Raising a lower bound a few operators at a time: 8 electrons in 6 orbitals of nitrous acid with its N–O3 bond stretched to 2.35 Å

Nitrous acid (HNO₂, SMILES ON=O, with its heavy atoms numbered from the left), with its N–O3 bond stretched from 1.19 to 2.35 Å. It lies in the xy plane. Bond lengths in Å: O1–N 1.33. We keep 8 electrons in 6 atom-centred combinations of RHF/cc-pVDZ orbitals, and freeze the other 16. They are 1 = s(N), 2 = pz(O1), 3 = pz(N), 4 = p(N), 5 = pz(O3), 6 = p(O3).

Let a_p and b_p remove an up and a down electron from orbital p, and E_pq = a_p†a_q + b_p†b_q. Then H = Σ h_pq E_pq + ½ Σ (pq|rs) (E_pq E_rs − δ_qr E_ps) is defined by these rounded integrals, with h_pq = h_qp and (pq|rs) = (qp|rs) = (rs|pq). Any others are set to zero. That can drop small repulsion integrals, apart from their mean field, which we add to h. With that and the rounding, this H is only a model of the active space. Energies are in millihartree.
h11 = −3928, h22 = −2928, h33 = −3592, h44 = −3555, h55 = −2622, h66 = −2699, h14 = 70, h16 = −38, h23 = −78, h25 = 1, h35 = −1, h46 = 22
(11|11) = 747, (11|22) = 314, (11|33) = 681, (11|44) = 663, (11|55) = 233, (11|66) = 250, (22|22) = 793, (22|33) = 358, (22|44) = 349, (22|55) = 164, (22|66) = 171, (33|33) = 741, (33|44) = 647, (33|55) = 217, (33|66) = 230, (44|44) = 701, (44|55) = 226, (44|66) = 242, (55|55) = 797, (55|66) = 720, (66|66) = 802
(13|13) = 126, (14|14) = 124, (16|16) = 2, (23|23) = 4, (34|34) = 37, (46|46) = 3, (56|56) = 40
(11|14) = −9, (11|23) = −17, (11|35) = −2, (11|46) = 5, (22|16) = 2, (22|23) = −12, (33|23) = −11, (33|35) = −3, (33|46) = 6, (44|14) = 3, (44|16) = 3, (44|23) = −9, (44|35) = −2, (44|46) = 6, (55|14) = −33, (55|16) = −16, (55|35) = −4, (55|46) = 10, (66|14) = −39, (66|16) = −17, (66|35) = −3, (66|46) = 11
(12|13) = −8, (13|34) = 3, (13|45) = −2, (13|56) = 2, (14|46) = 5, (16|46) = −2

E₀ is the lowest energy of this finite-basis H for 8 electrons with total spin 0. ⟨H⟩ is linear in the moments γ_pq = ⟨E_pq⟩ and Γ(pq|rs) = ⟨E_pq E_rs⟩ − δ_qr γ_ps, the spin-free one- and two-electron reduced density matrices (RDMs). As H is real, we can take the state to be real, with γ_pq = γ_qp and Γ(pq|rs) = Γ(rs|pq) = Γ(qp|sr). Minimizing ⟨H⟩ over all values of the moments that meet a chosen set of necessary conditions is a semidefinite program, and gives a lower bound (the variational 2-RDM method, or bootstrap).

Our operators are the excitations E_pq, the triplet excitations M_pq = √6 b_p†a_q, the singlet pairs S_pq = b_q a_p + b_p a_q, the triplet pairs T_pq = √6 a_q a_p, the hole pairs S† and T†, and c_p = √2 a_p and c†. The square roots only clear fractions. Averaging a state over all directions of its spin leaves γ and Γ unchanged, so we always do so, for trial states too. Then γ and Γ determine the averages of our operators' products. Normal ordering gives
⟨E_pq†E_rs⟩ = δ_pr γ_qs + Γ(qp|rs)
⟨M_pq†M_rs⟩ = 3δ_pr γ_qs − Γ(qp|rs) − 2Γ(qs|rp)
⟨S_pq†S_rs⟩ = Γ(pr|qs) + Γ(ps|qr)
⟨T_pq†T_rs⟩ = Γ(pr|qs) − Γ(ps|qr)
For holes, add 2δ_pq w_rs + 2δ_rs w_pq − δ_ps w_rq − δ_rq w_ps to each Γ(pq|rs), where w = δ − γ.

The N-representability conditions that we impose are:
- Sum rules, two for the number of electrons and one for the total spin: Σ γ_pp = 8, Σ_r Γ(pq|rr) = 7γ_pq and Σ_r Γ(pr|rq) = −2γ_pq.
- Box bounds: 0 ≤ γ_pp ≤ 2, 0 ≤ Γ(pp|qq) ≤ 4, and any other γ is within ±1 and Γ within ±2.
- ⟨A†A⟩ ≥ 0 for each single operator A above.
- The square O†O has ⟨O†O⟩ ≥ 0 for every real combination O of the operators in a chosen basis, so that their moment matrix ⟨A†B⟩ is positive semidefinite. It has a block for each type of operator, and the constant 1 counts as type E. Complete blocks give the P (S, T), Q (S†, T†) and G (E, M) conditions.

This H is small enough to diagonalize, so we do that first. To make a trial state, we take the main kets of the exact lowest state, and optimize and round their amplitudes. This trial state, which we don't normalize, gives an upper bound. In its kets, pq creates the singlet pair a_p†b_q† + a_q†b_p†, and pp creates a_p†b_p†.
ψ = 50|11 22 35 46⟩ + 22|11 22 34 56⟩ − 20|11 25 33 46⟩ − 10|11 22 35 66⟩ − 8|11 24 33 56⟩ − 7|11 22 35 44⟩ + 6|11 25 33 66⟩ − 3|11 22 44 55⟩ + 3|11 22 46 55⟩ − 3|14 22 35 66⟩ + 2|11 25 33 44⟩ + 2|14 25 33 66⟩ − |11 23 44 55⟩ + |11 23 46 55⟩ + |13 22 45 66⟩ − |16 22 35 44⟩
Its energy is U ≈ −15774.641. The orbitals hold 1.99, 1.86, 1.14, 0.98, 1.00 and 1.02 electrons, each rounded separately. By the gap we mean U minus the lower bound, and by a gain or loss a rise or fall of the lower bound. We also solve with complete blocks beforehand, and use that bound and E₀ to judge our progress and decide when to stop.

We start from 61 operators, and add 10 by a quick search that, after each solve, takes the candidate with the highest estimated gain per operator. That gives this basis:
Complete blocks: c, c†
Block E: all but E12, E15, E21, E24, E25, E26, E34, E35, E36, E42, E43, E46, E51, E52, E61, E62 and E63
Block M: M11, M14, M22, M23, M32, M33, M41, M44, M55, M56, M65, M66
Block S: S11, S14, S22, S23, S33, S44, S46, S55, S56, S66
Block S†: S11†, S14†, S16†, S22†, S23†, S33†, S44†, S46†, S55†, S56†, S66†
Block T: T14, T23, T56
Block T†: T14†, T23†, T56†
The bound is then −15870.6.

At each step we look for single operators or small groups that would rule out the current minimizer, and shortlist them, mainly by cheap estimates that use ψ. We try each candidate by solving again, and keep the one that raises the bound most per operator. Those that we show or work through are picked afterwards: the winner, and a sample that favours large gains and violations. Choices are made before rounding, and ties or very near ties are broken arbitrarily. Gains, losses and computed bounds follow from the rounded gaps, so a very small gain or loss shows as zero. Moments, matrix entries, weights and other diagnostics are each rounded from unrounded values, so they can disagree in the last digits, or show as zero when small. Numbers are computed in floating point unless they are called proved. Proved bounds are rounded outwards, and the windows between them come from the printed numbers. By the minimizer we mean the optimal moments, taken near their analytic centre if they aren't unique.

The dual solution is a certificate: it writes ⟨H⟩ as the bound plus nonnegative terms, such as weighted squares. A term's slack is its value in ψ, so the slacks add up to the gap and show where the bound, or ψ, falls short. In a tight certificate, an operator's square can therefore have a large weight only if the operator nearly annihilates ψ. A certificate's split into squares isn't unique, so squares that we quote in different places can come from different splits.

Step 1. The gap is 96.0. We try 29 candidates, and show 13.
Slack in each block or other part of the certificate, leaving out any that rounds to zero: single operators 3, E 37, M 11, S 6, S† 8, c 21, c† 10.
Terms with most slack, taking at most one from each block: the square of E33 + 0.88 E11 + 0.86 E44 − 4.77 + … with weight 354 has 28; the square of c3 − 0.87 c5 − 0.43 c2 with weight 11 has 21; the square of M33 + 0.91 M55 + 0.76 M22 + 0.61 M66 + … with weight 42 has 9.
(a) The minimizer has Γ(33|35) = 1.16 (0.01 in ψ; coefficient −6 in ⟨H⟩, counting every term with this moment), Γ(33|46) = −1.26 (−0.40 in ψ; coefficient 12 in ⟨H⟩), γ33 = 0.96, γ66 = 0.98, Γ(33|33) = 0.25, Γ(35|46) = 0, Γ(35|53) = 0.46 and Γ(46|64) = 0.62. For O = E33 − 0.7 E53 + 0.6 E46,
⟨O†O⟩ = [γ33 + Γ(33|33)] + 0.49[γ33 + Γ(35|53)] + 0.36[γ66 + Γ(46|64)] − 1.4Γ(33|35) + 1.2Γ(33|46) − 0.84Γ(35|46) = 1.21 + 0.70 + 0.58 − 1.62 − 1.51 + 0.00 = −0.64, against 2.3 in ψ.
Adding E46 gains 42.1.
(b) The minimizer has γ46 = −0.78 (−0.35 in ψ; coefficient 44 in ⟨H⟩) and Γ(45|56) = 0.42 (0.14 in ψ; coefficient 0 in ⟨H⟩). For A = S56† and B = S45†,
⟨A†A⟩ = 2 − γ55 − γ66 + Γ(55|66) + Γ(56|65) = 0
⟨A†B⟩ = −γ46 + Γ(45|56) + Γ(46|55) = 0.59, ⟨B†B⟩ = 2 − γ44 − γ55 + Γ(44|55) + Γ(45|54) = 0.77
So O = A − 0.5B has ⟨O†O⟩ = −0.40, against 0.21 in ψ.
Adding S45† gains 8.9.
Gains from other candidates: E35 → 24.4; M25 → 0.0; M35 → 2.3; M53 → 6.0; M64 → 4.4; S16 → 3.8; S25 and S35 → 3.6; S35 → 3.6; T34, T36 and T45 → 0.0; T25† → 0.0; T46† → 2.4.
We keep E46, which moves an electron from p(O3) to p(N). The new certificate has E46 in the square of E44 + 0.95 E33 + 0.12 E46 + 0.07 E14 − 5.06 + …, with weight 404, and its cross terms with E46 supply 6.6 of the coefficient 10 of Γ(14|64) in ⟨H⟩.

Step 2. The gap is 53.9. We try 29 candidates, and show 10.
Terms with most slack: the square of c3 − 0.98 c5 − 0.41 c2 with weight 11 has 21; the square of E44 + E33 + 0.87 E11 − 4.85 + … with weight 269 has 8.
(a) The minimizer has Γ(33|35) = 1.24 (0.01 in ψ; coefficient −6 in ⟨H⟩), γ33 = 1.02, Γ(33|33) = 0.25, Γ(33|55) = 1.06 and Γ(35|53) = 0.51. For O = M53 + 0.8 M33,
⟨O†O⟩ = [3γ33 − 2Γ(33|55) − Γ(35|53)] + 0.64[3γ33 − 3Γ(33|33)] − 4.8Γ(33|35) = 0.43 + 1.48 − 5.95 = −4.04, against 2.3 in ψ.
Adding M53 gains 8.8.
(b) The minimizer has γ35 = 0.88 (0.06 in ψ; coefficient −2 in ⟨H⟩), γ55 = 1.04 and Γ(35|35) = 0.00. For O = E33 − 0.8 E35 − 0.5 E53,
⟨O†O⟩ = [γ33 + Γ(33|33)] + 0.64[γ55 + Γ(35|53)] + 0.25[γ33 + Γ(35|53)] − 1.6[γ35 + Γ(33|35)] − Γ(33|35) + 0.8Γ(35|35) = 1.27 + 0.99 + 0.38 − 3.39 − 1.24 + 0.00 = −1.99, against 2.6 in ψ.
Adding E35 gains 17.9.
(c) The minimizer has γ35 = 0.88 (0.06 in ψ; coefficient −2 in ⟨H⟩). For A = M45, B = M43 and C = M13,
⟨A†A⟩ = 3γ55 − 2Γ(44|55) − Γ(45|54) = 0.79
⟨A†B⟩ = 3γ35 − Γ(34|45) − 2Γ(35|44) = 1.62, ⟨B†B⟩ = 3γ33 − 2Γ(33|44) − Γ(34|43) = 1.89
⟨A†C⟩ = −Γ(13|54) − 2Γ(14|53) = −0.35, ⟨B†C⟩ = −Γ(13|34) − 2Γ(14|33) = 0.01, ⟨C†C⟩ = 3γ33 − 2Γ(11|33) − Γ(13|31) = 0.19
So O = A − 0.7B + 0.5C has ⟨O†O⟩ = −0.86, against 1.7 in ψ.
Adding M13, M43 and M45 gains 0.0.
Gains from other candidates: E36 → 0.0; M35 → 2.0; M46 → 0.9; S35 → 4.0; S35† → 11.7; T26, T34 and T36 → 0.0; T26 and T36 → 0.0.
We keep E35, which moves an electron from pz(O3) to pz(N).

In tables, O combines the new operators, and perhaps some already in the basis, so that its square has a negative average at the minimizer.

Step 3. The gap is 36.0. We try 29 candidates, and show 8.
The off-diagonal moments that lower the minimizer's energy most, relative to ψ, are Γ(14|41) = −1.09 (−0.97 in ψ; coefficient 124 in ⟨H⟩), γ23 = 0.43 (0.35 in ψ; coefficient −156 in ⟨H⟩) and Γ(13|13) = −0.10 (0.00 in ψ; coefficient 126 in ⟨H⟩).
The minimizer has Γ(35|64) = −1.08 (−0.07 in ψ; coefficient 0 in ⟨H⟩), γ55 = 1.07, γ66 = 1.09, Γ(33|55) = 1.01, Γ(34|65) = 0, Γ(35|53) = 0.46, Γ(44|66) = 1.14 and Γ(46|64) = 0.52. For O = M46 − 0.9 M35,
⟨O†O⟩ = [3γ66 − 2Γ(44|66) − Γ(46|64)] + 0.81[3γ55 − 2Γ(33|55) − Γ(35|53)] + 1.8[2Γ(34|65) + Γ(35|64)] = 0.47 + 0.59 − 1.94 = −0.88, against 0.74 in ψ.
Adding M35 and M46 gains 0.9, and separately they gain 0.3 and 0.7.
Other candidates:
add | O | ⟨O†O⟩ | in ψ | gain
E52 | E16 − 0.9 E55 + 0.7 E22 − 0.6 E66 − 0.3 E52 − 0.2 E64 | −0.034 | 0.18 | 0.0
E61 | E66 + 0.7 E23 − 0.6 E11 − 0.5 E61 + 0.2 E64 | −0.15 | 0.16 | 11.2
M35 | M23 + 0.4 M33 − 0.4 M35 | −0.16 | 0.059 | 0.3
M43 | M43 − M65 | −0.56 | 3.8 | 0.0
M64 | M64 + 0.6 M22 − 0.5 M44 + 0.4 M33 | −0.54 | 0.85 | 3.2
T36†, T45† | T45† − 0.8 T36† | −0.51 | 0.92 | 0.0
T46† | T46† − 0.8 T14† | −0.31 | 0.33 | 4.4
We keep E61, which moves an electron from s(N) to p(O3).

Step 4. The gap is 24.75. We try 30 candidates, and show 6.
Terms with most slack: the square of E44 + 0.95 E11 + 0.94 E33 − 5.23 + … with weight 446 has 7; the square of T46† with weight 12 has 4.2; the square of M55 + 0.98 M33 + 0.89 M44 + 0.84 M22 + … with weight 39 has 2.0.
Off the diagonal, the energy is lowered most by γ23 = 0.43 (0.35 in ψ; coefficient −156 in ⟨H⟩), Γ(14|41) = −1.04 (−0.97 in ψ; coefficient 124 in ⟨H⟩), Γ(13|13) = −0.06 (0.00 in ψ; coefficient 126 in ⟨H⟩) and Γ(11|23) = 0.86 (0.69 in ψ; coefficient −34 in ⟨H⟩).
The minimizer has γ25 = −0.22 (−0.02 in ψ; coefficient 2 in ⟨H⟩). For A = S22†, B = S55† and C = S25†,
⟨A†A⟩ = 4 − 4γ22 + 2Γ(22|22) = 0.00
⟨A†B⟩ = 2Γ(25|25) = 0.00, ⟨B†B⟩ = 4 − 4γ55 + 2Γ(55|55) = 0.00
⟨A†C⟩ = −2γ25 + 2Γ(22|25) = 0.15, ⟨B†C⟩ = −2γ25 + 2Γ(25|55) = 0.15, ⟨C†C⟩ = 2 − γ22 − γ55 + Γ(22|55) + Γ(25|52) = 0.22
So O = A + B − 0.8C has ⟨O†O⟩ = −0.34, against 0.16 in ψ.
Adding S25† gains 0.00.
Other candidates:
add | O | ⟨O†O⟩ | in ψ | gain
M35, M46 | M35 − M46 | −1.3 | 0.79 | 1.04
M53, M64 | M53 − M64 | −1.5 | 1.1 | 1.94
M61 | M11 + 0.2 M61 | −0.049 | 0.041 | 2.12
S16 | S44 + S66 + 0.7 S46 − 0.3 S16 − 0.2 S14 | −0.040 | 0.14 | 0.22
T46† | T46† − 0.9 T14† | −0.12 | 0.33 | 0.43
We keep M61, which moves an electron from s(N) to p(O3) and flips its spin.

Step 5. The gap is 22.63. We try 30 candidates.
As a check, we then solve for each operator not yet in block E, with these gains: E12 → 0.00; E15 → 0.00; E21 → 0.00; E24 → 0.00; E25 → 0.07; E26 → 0.00; E34 → 0.00; E36 → 0.00; E42 → 0.00; E43 → 0.22; E51 → 0.00; E52 → 0.00; E62 → 0.00; E63 → 0.00.
And for each not yet in block M: M12 → 0.00; M13 → 0.00; M15 → 0.00; M16 → 0.51; M21 → 0.00; M24 → 0.00; M25 → 0.00; M26 → 0.00; M31 → 0.00; M34 → 0.00; M35 → 0.44; M36 → 0.00; M42 → 0.00; M43 → 0.00; M45 → 0.00; M46 → 0.43; M51 → 0.00; M52 → 0.00; M53 → 0.00; M54 → 0.00; M62 → 0.00; M63 → 0.00; M64 → 1.10.
The best of these is also the best of our candidates. We keep M64, which moves an electron from p(N) to p(O3) and flips its spin.

Step 6. The gap is 21.53. We try 39 candidates, and show 7.
Gains from some candidates: E43 → 0.43; M35 → 0.37; M43 → 0.00; S15† → 0.06; S45† → 0.33; T12† and T26† → 0.01; T46† → 0.02.
A larger group can help where its members can't. So when progress is slow, we may also add many of a block's operators at once, and repeatedly drop those that the certificate needs least. Of the groups along the way that are small enough for one step (never over 14) and keep over 15% of the gain that the pruning starts with, we take the one that gains most per operator. Blocks that are hardly violated or lack fewer than four operators are left out. A dash means that the operators added gain too little to be worth pruning, or that pruning left no such group.
block | lowest eigenvalue if complete | missing operators | gain from all | group left by pruning | its gain | per operator
E | −0.29 | 14 | 3.83 | E24, E26, E34, E36, E42, E43, E63 | 2.75 | 0.39
M | −1.2 | 22 | 2.31 | M15, M16, M24, M26, M34, M35, M36, M45 | 1.44 | 0.18
S | −0.27 | 11 | 0.56 | – | – | –
S† | −0.49 | 10 | 5.75 | S34†, S36†, S45† | 1.90 | 0.63
T | −0.19 | 12 | 0.00 | – | – | –
T† | −0.53 | 12 | 1.35 | T24†, T26†, T34† | 0.81 | 0.27
We keep S34†, S36† and S45†.

Step 7. The gap is 19.63. We try 29 candidates, and show 11.
(a) The minimizer has Γ(34|65) = 1.02 (0.01 in ψ; coefficient 0 in ⟨H⟩), γ33 = 1.04, γ55 = 1.06, Γ(34|43) = −0.92 and Γ(56|65) = −0.95. For O = E43 − E65,
⟨O†O⟩ = [γ33 + Γ(34|43)] + [γ55 + Γ(56|65)] − 2Γ(34|65) = 0.12 + 0.11 − 2.04 = −1.81, against 0.18 in ψ.
Adding E43 gains 0.41.
(b) The minimizer has Γ(24|63) = −0.37 (0.04 in ψ; coefficient 0 in ⟨H⟩). For A = M23, B = M46 and C = M33,
⟨A†A⟩ = 3γ33 − 2Γ(22|33) − Γ(23|32) = 0.40
⟨A†B⟩ = −Γ(23|64) − 2Γ(24|63) = 0.76, ⟨B†B⟩ = 3γ66 − 2Γ(44|66) − Γ(46|64) = 0.44
⟨A†C⟩ = −3Γ(23|33) = −0.94, ⟨B†C⟩ = −Γ(33|46) − 2Γ(34|63) = 0.15, ⟨C†C⟩ = 3γ33 − 3Γ(33|33) = 2.34
So O = A − 0.8B + 0.4C has ⟨O†O⟩ = −1.0, against 0.35 in ψ.
Adding M46 gains 1.26.
(c) The minimizer has Γ(34|65) = 1.02 (0.01 in ψ; coefficient 0 in ⟨H⟩) and Γ(24|63) = −0.37 (0.04 in ψ; coefficient 0 in ⟨H⟩). For A = M46, B = M23 and C = M35,
⟨A†A⟩ = 3γ66 − 2Γ(44|66) − Γ(46|64) = 0.44
⟨A†B⟩ = −Γ(23|64) − 2Γ(24|63) = 0.76, ⟨B†B⟩ = 3γ33 − 2Γ(22|33) − Γ(23|32) = 0.40
⟨A†C⟩ = −2Γ(34|65) − Γ(35|64) = −0.71, ⟨B†C⟩ = −3Γ(23|53) = 0.25, ⟨C†C⟩ = 3γ55 − 2Γ(33|55) − Γ(35|53) = 0.51
So O = A − 0.8B + 0.7C has ⟨O†O⟩ = −1.5, against 1.1 in ψ.
Adding M35 and M46 gains 1.83, and separately they gain 0.72 and 1.26.
Gains from other candidates: M16 → 0.25; M53 → 0.31; S25 → 0.00; S34 and S36 → 0.21; S13† → 0.36; S15† → 0.25; S25† → 0.00; T36† and T45† → 0.14.
We keep M46, which moves an electron from p(O3) to p(N) and flips its spin.

Step 8. The gap is 18.37. We try 30 candidates, and show 4.
Slack by part: single operators 4.0, E 10.7, M 2.0, S 0.4, S† 1.3.
Terms with most slack: the square of E44 + E11 + 0.99 E33 − 5.57 + … with weight 253 has 5.4; the square of T46† with weight 10 has 3.4; the square of M33 + 0.98 M55 + 0.9 M44 + 0.9 M66 + … with weight 59 has 1.1.
Off the diagonal, the energy is lowered most by γ23 = 0.41 (0.35 in ψ; coefficient −156 in ⟨H⟩), Γ(14|41) = −1.01 (−0.97 in ψ; coefficient 124 in ⟨H⟩) and Γ(13|13) = −0.04 (0.00 in ψ; coefficient 126 in ⟨H⟩).
Gains from some candidates: M35 → 0.57; M53 → 0.35; S35† → 0.12; T36† and T45† → 0.16.
We again try pruning whole blocks.
block | lowest eigenvalue if complete | missing operators | gain from all | group left by pruning | its gain | per operator
E | −1.0 | 14 | 3.33 | E24, E34, E36, E42, E43, E63 | 2.04 | 0.34
M | −1.3 | 21 | 2.57 | M16, M24, M26, M34, M35, M36 | 1.53 | 0.26
S | −0.19 | 11 | 0.52 | – | – | –
S† | −0.32 | 7 | 2.81 | S12†, S13†, S15†, S24†, S25†, S26†, S35† | 2.81 | 0.40
T | −1.3 | 12 | 0.09 | – | – | –
T† | −1.5 | 12 | 1.18 | – | – | –
We keep M35, which moves an electron from pz(O3) to pz(N) and flips its spin.

Step 9. The gap is 17.80. We try 29 candidates, and show 11.
(a) The minimizer has Γ(34|65) = 0.42 (0.01 in ψ; coefficient 0 in ⟨H⟩), γ33 = 1.05, γ55 = 1.06, Γ(34|43) = −0.90 and Γ(56|65) = −0.95. For O = E43 − E65,
⟨O†O⟩ = [γ33 + Γ(34|43)] + [γ55 + Γ(56|65)] − 2Γ(34|65) = 0.15 + 0.11 − 0.84 = −0.58, against 0.18 in ψ.
Adding E43 gains 1.86.
(b) The minimizer has Γ(35|64) = −1.03 (−0.07 in ψ; coefficient 0 in ⟨H⟩) and Γ(34|65) = 0.42 (0.01 in ψ; coefficient 0 in ⟨H⟩). For A = T36† and B = T45†,
⟨A†A⟩ = 6 − 3γ33 − 3γ66 + Γ(33|66) − Γ(36|63) = 0.98
⟨A†B⟩ = Γ(34|65) − Γ(35|64) = 1.45, ⟨B†B⟩ = 6 − 3γ44 − 3γ55 + Γ(44|55) − Γ(45|54) = 0.87
So O = A − B has ⟨O†O⟩ = −1.1, against 1.1 in ψ.
Adding T36† and T45† gains 0.77, though neither helps alone.
(c) The minimizer has Γ(35|64) = −1.03 (−0.07 in ψ; coefficient 0 in ⟨H⟩) and γ44 = 1.04 (0.98 in ψ). For A = S24†, B = S36† and C = S45†,
⟨A†A⟩ = 2 − γ22 − γ44 + Γ(22|44) + Γ(24|42) = 0.005
⟨A†B⟩ = Γ(23|46) + Γ(26|43) = −0.102, ⟨B†B⟩ = 2 − γ33 − γ66 + Γ(33|66) + Γ(36|63) = 0.91
⟨A†C⟩ = −γ25 + Γ(24|45) + Γ(25|44) = −0.040, ⟨B†C⟩ = Γ(34|65) + Γ(35|64) = −0.60, ⟨C†C⟩ = 2 − γ44 − γ55 + Γ(44|55) + Γ(45|54) = 1.03
So O = A + 0.2B + 0.2C has ⟨O†O⟩ = −0.022, against 0.072 in ψ.
Adding S24† gains 0.00.
Gains from other candidates: E34 → 1.37; E63 → 0.00; M53 → 0.17; S12† → 0.01; S15† → 0.02; T13, T36 and T45 → 0.10; T36 and T45 → 0.08; T25† → 0.03.
We keep E43, which moves an electron from pz(N) to p(N). The new certificate has E43 in the square of E43 − 0.84 E65 + 0.57 E13 + …, with weight 5.7.

Step 10. The gap is 15.94. We try 29 candidates, and show 11.
(a) The minimizer has Γ(11|44) = 2.12 (1.96 in ψ) and Γ(15|34) = −0.14 (0.00 in ψ; coefficient 0 in ⟨H⟩). For A = M14, B = M53 and C = M64,
⟨A†A⟩ = 3γ44 − 2Γ(11|44) − Γ(14|41) = 0.05
⟨A†B⟩ = −Γ(14|35) − 2Γ(15|34) = 0.19, ⟨B†B⟩ = 3γ33 − 2Γ(33|55) − Γ(35|53) = 0.55
⟨A†C⟩ = −Γ(14|46) − 2Γ(16|44) = −0.12, ⟨B†C⟩ = −2Γ(34|65) − Γ(35|64) = 0.34, ⟨C†C⟩ = 3γ44 − 2Γ(44|66) − Γ(46|64) = 0.51
So O = A − 0.5B + 0.5C has ⟨O†O⟩ = −0.17, against 0.25 in ψ.
Adding M53 gains 0.87.
(b) The minimizer has Γ(15|34) = −0.14 (0.00 in ψ; coefficient 0 in ⟨H⟩) and γ33 = 1.02 (1.14 in ψ). For A = E43, B = E15, C = E42 and D = E63,
⟨A†A⟩ = γ33 + Γ(34|43) = 0.12
⟨A†B⟩ = Γ(15|34) = −0.14, ⟨B†B⟩ = γ55 + Γ(15|51) = 0.01
⟨A†C⟩ = γ23 + Γ(24|43) = 0.37, ⟨B†C⟩ = Γ(15|24) = 0, ⟨C†C⟩ = γ22 + Γ(24|42) = 0.75
⟨A†D⟩ = Γ(34|63) = 0.22, ⟨B†D⟩ = Γ(15|36) = −0.05, ⟨C†D⟩ = Γ(24|63) = 0.00, ⟨D†D⟩ = γ33 + Γ(36|63) = 0.91
So O = A + 0.7B − 0.4C − 0.2D has ⟨O†O⟩ = −0.28, against 0.019 in ψ.
Adding E15, E42 and E63 gains 0.70, and separately they gain 0.04, 0.19 and 0.01.
Gains from other candidates: E15 → 0.04; E62 → 0.00; M16 → 0.57; M25 → 0.00; M52 → 0.00; S24 and S34 → 0.51; S15† → 0.04; S35† → 0.48; T25† → 0.12.
We keep M53, which moves an electron from pz(N) to pz(O3) and flips its spin. The new certificate has M53 in the square of M46 − 0.69 M35 + 0.65 M64 − 0.5 M53 + 0.18 M55 + …, with weight 2.9, and its cross terms with M53 supply −1.5 of the coefficient −2 of γ35 in ⟨H⟩.

Step 11. The gap is 15.07. We try 29 candidates, and show 10.
add | O | ⟨O†O⟩ | in ψ | gain
E15 | E15 + 0.8 E65 − 0.6 E43 | −0.082 | 0.063 | 0.03
E34 | E13 + 0.8 E56 − 0.6 E34 + 0.4 E65 + 0.1 E31 − 0.1 E45 | −0.024 | 0.043 | 0.05
M16 | M16 − 0.9 M23 − 0.4 M33 | −0.40 | 0.018 | 0.61
M52 | M53 − 0.6 M64 − 0.4 M52 | −0.17 | 0.51 | 0.00
S16 | S33 − 0.8 S23 + 0.2 S22 − 0.1 S16 + 0.04 S11 | −0.013 | 0.027 | 0.19
S12† | S12† + S34† − 0.2 S36† | −0.031 | 0.0080 | 0.00
S26† | S26† + 0.5 S36† + 0.3 S45† | −0.044 | 0.13 | 0.14
T13†, T45† | T13† − 0.2 T45† − 0.1 T56† | −0.016 | 0.032 | 0.02
T25† | T23† + 0.8 T25† | −0.16 | 0.027 | 0.35
T35† | T23† − 0.4 T35† | −0.065 | 0.050 | 0.14
We keep M16, which moves an electron from p(O3) to s(N) and flips its spin. Since M16 puts an electron into the nearly full s(N), it nearly annihilates ψ, and its square averages to only 0.022 there. The new certificate has M16 in the square of M66 + 0.93 M16 + 0.83 M44 + 0.81 M55 + …, with weight 10, and its cross terms with M16 supply −16 of the coefficient −32 of Γ(16|55) in ⟨H⟩.

Step 12. The gap is 14.46. We try 30 candidates, and show 6.
add | O | ⟨O†O⟩ | in ψ | gain
E25 | E25 + 0.7 E55 + 0.6 E35 − 0.4 E11 + 0.2 E46 | −0.13 | 0.13 | 0.00
E34 | E13 + 0.8 E56 − 0.7 E34 + 0.4 E65 − 0.1 E45 | −0.021 | 0.039 | 0.05
M52 | M53 − 0.6 M64 − 0.4 M46 − 0.4 M52 | −0.13 | 0.55 | 0.00
S13† | S13† + 0.8 S56† | −0.092 | 0.020 | 0.60
S25† | S22† + 0.7 S55† − 0.3 S25† | −0.026 | 0.022 | 0.00
T46† | T46† − 0.6 T14† | −0.012 | 0.34 | 0.01
We keep S13†, which puts a singlet pair into s(N) and pz(N). Since S13† puts an electron into the nearly full s(N), it nearly annihilates ψ, and its square averages to only 0.0056 there. The new certificate has S13† in the square of S13† + 0.03 S56† + 0.03 S34† + …, with weight 106.

Step 13. The gap is 13.86. We try 38 candidates, and show 6.
add | O | ⟨O†O⟩ | in ψ | gain
E12 | E43 − E65 + 0.9 E12 | −0.018 | 0.17 | 0.00
E15 | E15 + 0.6 E65 | −0.065 | 0.0049 | 0.28
M52 | M53 − 0.7 M64 − 0.4 M52 − 0.3 M46 | −0.14 | 0.56 | 0.00
S15† | S15† + S56† | −0.14 | 0.013 | 0.37
S25†, S35† | S55† + 0.9 S25† − 0.8 S14† + 0.6 S35† | −0.18 | 0.082 | 0.21
T25† | T23† + 0.8 T25† | −0.14 | 0.027 | 0.26
We keep S15†, which puts a singlet pair into s(N) and pz(O3). The new certificate has S15† in the square of S56† − 0.34 S34† − 0.19 S13† + 0.12 S15† + …, with weight 29, and its cross terms with S15† supply −1.4 of the coefficient −4 of Γ(11|35) in ⟨H⟩.

Step 14. The gap is 13.49. We try 41 candidates, and show 5.
Slack by part: single operators 0.9, E 7.3, M 3.5, S 0.4, S† 1.4.
Terms with most slack: the square of E44 + 0.97 E33 + 0.96 E11 − 5.18 + … with weight 415 has 4.3; the square of M46 − 0.9 M16 + 0.66 M64 − 0.57 M35 + … with weight 3.5 has 2.6.
Off the diagonal, the energy is lowered most by γ23 = 0.42 (0.35 in ψ; coefficient −156 in ⟨H⟩), Γ(14|41) = −1.01 (−0.97 in ψ; coefficient 124 in ⟨H⟩), Γ(11|23) = 0.84 (0.69 in ψ; coefficient −34 in ⟨H⟩) and Γ(13|13) = −0.033 (0.000 in ψ; coefficient 126 in ⟨H⟩).
Gains from some candidates: E25 → 0.01; E34 → 0.09; S26† → 0.22; S35† → 0.28; T24†, T26† and T34† → 0.61.
We again try pruning whole blocks.
block | lowest eigenvalue if complete | missing operators | gain from all | group left by pruning | its gain | per operator
E | −0.16 | 13 | 3.72 | E24, E34, E42, E63 | 2.34 | 0.59
M | −0.23 | 18 | 2.00 | M24, M25, M26, M34, M36, M52 | 1.69 | 0.28
S | −0.15 | 11 | 0.85 | S24, S34, S36 | 0.67 | 0.22
S† | −0.13 | 5 | 1.53 | S24†, S26† | 0.87 | 0.44
T† | −0.21 | 12 | 1.61 | T24†, T26†, T34† | 0.61 | 0.20
We keep E24, E34, E42 and E63.

Step 15. The gap is 11.15. We try 30 candidates.
As a check, we then solve for each operator not yet in block E, with these gains: E12 → 0.00; E15 → 0.04; E21 → 0.04; E25 → 0.01; E26 → 0.01; E36 → 0.46; E51 → 0.00; E52 → 0.00; E62 → 0.03.
And for each not yet in block S†: S12† → 0.02; S24† → 0.43; S25† → 0.02; S26† → 0.47; S35† → 0.09.
And for each not yet in block T†: T12† → 0.00; T13† → 0.00; T15† → 0.00; T16† → 0.00; T24† → 0.00; T25† → 0.12; T26† → 0.00; T34† → 0.00; T35† → 0.03; T36† → 0.00; T45† → 0.00; T46† → 0.10.
The same check in block S gives only gains that round to zero.
The best of these is also the best of our candidates. We keep S26†, which puts a singlet pair into pz(O1) and p(O3). The operator S26† + 0.4 S36† puts an electron into the combination of orbitals φ2 + 0.4φ3 (where φ_p is orbital p), which already holds 2.00 electrons. So its square averages to only 0.0004 in ψ, against 0.17 for S26† alone. The new certificate has S26† in the square of S13† + 0.52 S26† − 0.46 S34† + 0.32 S36†, with weight 21.

Step 16. The gap is 10.68. We try 27 candidates, and show 8.
add | O | ⟨O†O⟩ | in ψ | gain
E15 | E15 + E43 − 0.3 E42 − 0.2 E63 | −0.050 | 0.025 | 0.03
E36 | E34 + 0.8 E65 + 0.4 E36 + 0.2 E54 | −0.076 | 0.16 | 0.27
M52 | M53 − 0.7 M64 − 0.4 M52 | −0.23 | 0.55 | 0.12
S24, S34, S36 | S34 − 0.3 S24 + 0.2 S36 | −0.050 | 0.027 | 0.26
S24† | S24† − 0.9 S26† + 0.9 S34† − 0.3 S36† | −0.14 | 0.010 | 0.63
S25† | S11† − 0.8 S22† + 0.3 S33† − 0.2 S25† + 0.2 S44† | −0.0059 | 0.010 | 0.02
S35† | S66† + 0.9 S55† + 0.3 S35† | −0.14 | 0.18 | 0.15
T25† | T23† + 0.9 T25† | −0.13 | 0.034 | 0.17
We keep S24†, which puts a singlet pair into pz(O1) and p(N). The operator S24† + 0.4 S34† puts an electron into the combination of orbitals φ2 + 0.4φ3, which already holds 2.00 electrons. So its square averages to only 0.0018 in ψ, against 0.012 for S24† alone. The new certificate has S24† in the square of S34† + 0.77 S24† − 0.61 S26† − 0.58 S13† + …, with weight 11, and its cross terms with S24† supply 10 of the coefficient 44 of γ46 in ⟨H⟩.

Step 17. The gap is 10.05. We try 34 candidates, and show 4.
Slack by part: single operators 0.2, E 5.0, M 3.5, S 0.2, S† 1.2.
Terms with most slack: the square of E44 + 0.97 E33 + 0.93 E11 − 5.19 + … with weight 433 has 3.3; the square of M46 − 0.95 M16 + 0.92 M64 − 0.91 M35 + … with weight 2.1 has 2.3.
Off the diagonal, the energy is lowered most by γ23 = 0.40 (0.35 in ψ; coefficient −156 in ⟨H⟩), Γ(14|66) = 0.10 (0.06 in ψ; coefficient −78 in ⟨H⟩) and Γ(14|55) = 0.08 (0.04 in ψ; coefficient −66 in ⟨H⟩).
Gains from some candidates: M52 → 0.14; S24, S34 and S36 → 0.31; S12† → 0.14; T25† → 0.12.
We again try pruning whole blocks.
block | lowest eigenvalue if complete | missing operators | gain from all | group left by pruning | its gain | per operator
E | −0.093 | 9 | 0.75 | E25, E26, E36, E52 | 0.51 | 0.13
M | −0.19 | 18 | 1.03 | M24, M25, M26, M34, M36, M52 | 0.92 | 0.15
S | −0.072 | 11 | 0.38 | S24, S34, S36 | 0.31 | 0.10
T | −0.16 | 12 | 0.00 | – | – | –
T† | −0.23 | 12 | 0.96 | T12†, T13†, T24†, T26†, T34†, T36† | 0.59 | 0.10
We keep M24, M25, M26, M34, M36 and M52.

With 27 operators added, the bound is −15783.77 and the gap is 9.13. We stop here to keep the program small.

Gains from completing one block: E → 0.67; M → 0.11; S → 0.30; S† → 0.37; T → 0.01; T† → 0.71.
Completing every block, which gives all of P, Q and G, would leave a gap of 7.08. Adding the T1 and T2 conditions as well, ⟨O†O + OO†⟩ ≥ 0 for every cubic O, would leave 3.23.

The sum-of-squares certificate for the conditions that we chose, rounded to rational numbers and verified in exact arithmetic, proves E₀ ≥ −15783.77. These are some of its main squares:
weight | operator | slack
457 | E44 + 0.95 E33 + 0.92 E11 − 5.19 + … | 2.7
81 | M22 + 0.92 M66 + 0.91 M44 + 0.9 M55 + … | 0.4
78 | E23 − 0.64 E22 + 0.52 E33 + 0.36 + … | 0.6
18 | M23 + 0.4 M16 − 0.29 M44 − 0.27 M55 + … | 0.1
14 | S33 − 0.83 S23 + 0.19 S22 + 0.13 S44 + … | 0.1
8.1 | M16 + 0.64 M66 + 0.59 M33 + 0.58 M55 + … | 0.4
To see why M66 and M44 go together, note that M66|11 22 35 46⟩ = −M44|11 22 35 46⟩. So this ket of ψ is annihilated by M66 + M44. Its square averages to 1.4 in ψ, against 2.9 for M66 alone.

With the trial state, we have proved −15783.77 ≤ E₀ ≤ −15774.64, a window of 9.13. Our earlier diagonalization gave E₀ ≈ −15776.23, so the lower bound is off by 7.54 and the upper by 1.59.